The transverse-field Ising model on a polyhedron of 12 triangles and 8 quadrilaterals, at Γ = 4

With Pauli matrices on 16 sites, H = C − Γ Σ Xᵢ and C = Σ J ZᵢZⱼ over 34 bonds:
J = 2 on 2–9, 5–6, 6–13, 7–8, 9–15, 10–11
J = 1 on 1–3, 1–7, 3–4, 4–10, 6–7, 6–8, 6–10, 6–11, 7–9, 8–9, 8–14, 9–10, 9–11, 11–12, 12–16, 14–16
J = −1 on 1–2, 1–5, 2–3, 2–4, 3–5, 4–5, 12–13, 12–15, 13–14, 13–16, 14–15, 15–16
Bound the lowest energy E₀.

Bounds are rounded outwards (lower ones down, upper ones up), and the values g(b) are rounded down before they are summed. Errors come from the printed bounds.

C is least, −20, in 80 configurations, such as {6,7,9,10} down, which frustrates 1–3, 3–4, 6–7, 6–10, 7–9, 8–14, 9–10, 11–12, 12–16, 14–16. So −20 − 16×4 = −84 ≤ E₀ ≤ −64, the energy with every X = 1. Give each site half of its bonds' energy, of size at most ½Σ|J|. Xᵢ anticommutes with that, so E₀ ≥ −6×√(4² + 2²) − 8×√(4² + 2.5²) − 2×√(4² + 4²) ≥ −75.883. That ignores frustration. Sharing out only 0.9C, and bounding the rest by C's minimum, E₀ ≥ −0.1×20 − 6×√(4² + 1.8²) − 8×√(4² + 2.25²) − 2×√(4² + 3.6²) ≥ −75.797.

No off-diagonal element is positive, so E₀ ≥ min Hψ/ψ over configurations, for any ψ > 0 (Barta). Take ψ = r^(C/2) with r = 0.8945. If flipping site i raises C by 2bᵢ, then Hψ/ψ = Σ g(bᵢ) with g(b) = −b/2 − 4×0.8945ᵇ, which is at least −5.64 at b = 8, −5.05 at 6, −4.791 at 5, −4.561 at 4, −4.363 at 3, −4.201 at 2, −4.078 at 1, −4 at 0, −3.972 at −1, −4 at −2, −4.089 at −3, −4.248 at −4, −4.485 at −5, −4.809 at −6, −5.76 at −8. The worst configuration at 8 of the 26 values of C:
C | configurations | down spins of the worst | Hψ/ψ
−20 | 80 | {6,7,9,10} | 4g(5) + 2g(4) + 2g(3) + 2g(2) + 2g(1) + 4g(0) ≥ −69.57
−18 | 152 | {6,7,9} | 2g(6) + 4g(5) + g(3) + g(2) + g(1) + 5g(0) + 2g(−1) ≥ −69.85
−16 | 370 | {6,9} | 2g(8) + 4g(5) + 6g(0) + 4g(−1) ≥ −70.332
−4 | 6944 | {1,2,4,5,6,8,11,13,15} | 3g(4) + 5g(3) + g(0) + 2g(−1) + 2g(−2) + 2g(−4) + g(−5) ≥ −68.423
6 | 4752 | {3,7,12,14} | g(5) + 2g(4) + g(2) + g(1) + 3g(0) + 2g(−1) + 3g(−3) + g(−5) + 2g(−6) ≥ −68.506
14 | 1048 | {1,2,4…9,11,13,15} | g(5) + g(4) + g(2) + g(1) + g(0) + 2g(−1) + 2g(−2) + g(−3) + g(−4) + 3g(−5) + 2g(−6) ≥ −68.985
24 | 52 | {1,2,4…11,13,15} | 2g(2) + g(0) + 2g(−1) + 2g(−2) + 2g(−3) + g(−4) + 4g(−5) + 2g(−8) ≥ −70.232
32 | 2 | {2,5…11,13,15} | 4g(−2) + 4g(−3) + 2g(−4) + 4g(−5) + 2g(−8) ≥ −70.312
The other 18 values of C give at least −70.152, so Barta's bound is E₀ ≥ −70.332.

The eigenvector certifies −66.96824 ≤ E₀ ≤ −66.96823. It has mean X ≈ 0.96, and weight ≈ 0.013 on the 80 minima of C. Optimized Barta and Rayleigh bounds, with sizes counted after symmetry, and errors from that upper end relative to the 2.96823 that it gains below −64:
  log ψ ∝ C (1 parameter, 0.1 s): −70.327 (113%) and −66.922 (1.6%)
  a weight per bond (7 parameters, 0.1 s): −69.510 (86%) and −66.927 (1.4%)
  + ZᵢZⱼ at distance 2 (19 parameters, 0.6 s): −67.474 (17%) and −66.9658 (0.082%)
  + all ZᵢZⱼ (30 parameters, 0.8 s): −67.266 (10%) and −66.9677 (0.018%)
  + any function of each bᵢ (46 parameters, 2 s): −67.050 (2.8%) and −66.9681 (<0.01%)
Minimizing ⟨H⟩ subject only to ⟨O†O⟩ ≥ 0 needs no enumeration. It gives −67.073 (3.5%; 95 moments) with O spanned by 1 and single Paulis, −67.073 (3.5%; 242 moments, 0.1 s) with bond ZZ too and −66.9718 (0.12%; 1888 moments, 5 s) with all bond strings.

The two simple lower bounds at other fields, each retuned, with wC shared out among the sites and the rest bounded by C's minimum:
Γ | w | anticommutation ≥ | r | Barta ≥ | E₀ ≤
0.25 | 0.05 | −23.50 | 0.617 | −21.78 | −20.99
1 | 0.2 | −33.97 | 0.7541 | −29.13 | −26.43
3 | 0.65 | −61.86 | 0.8685 | −55.69 | −51.88
10 | 1 | −165.20 | 0.9528 | −162.98 | −161.24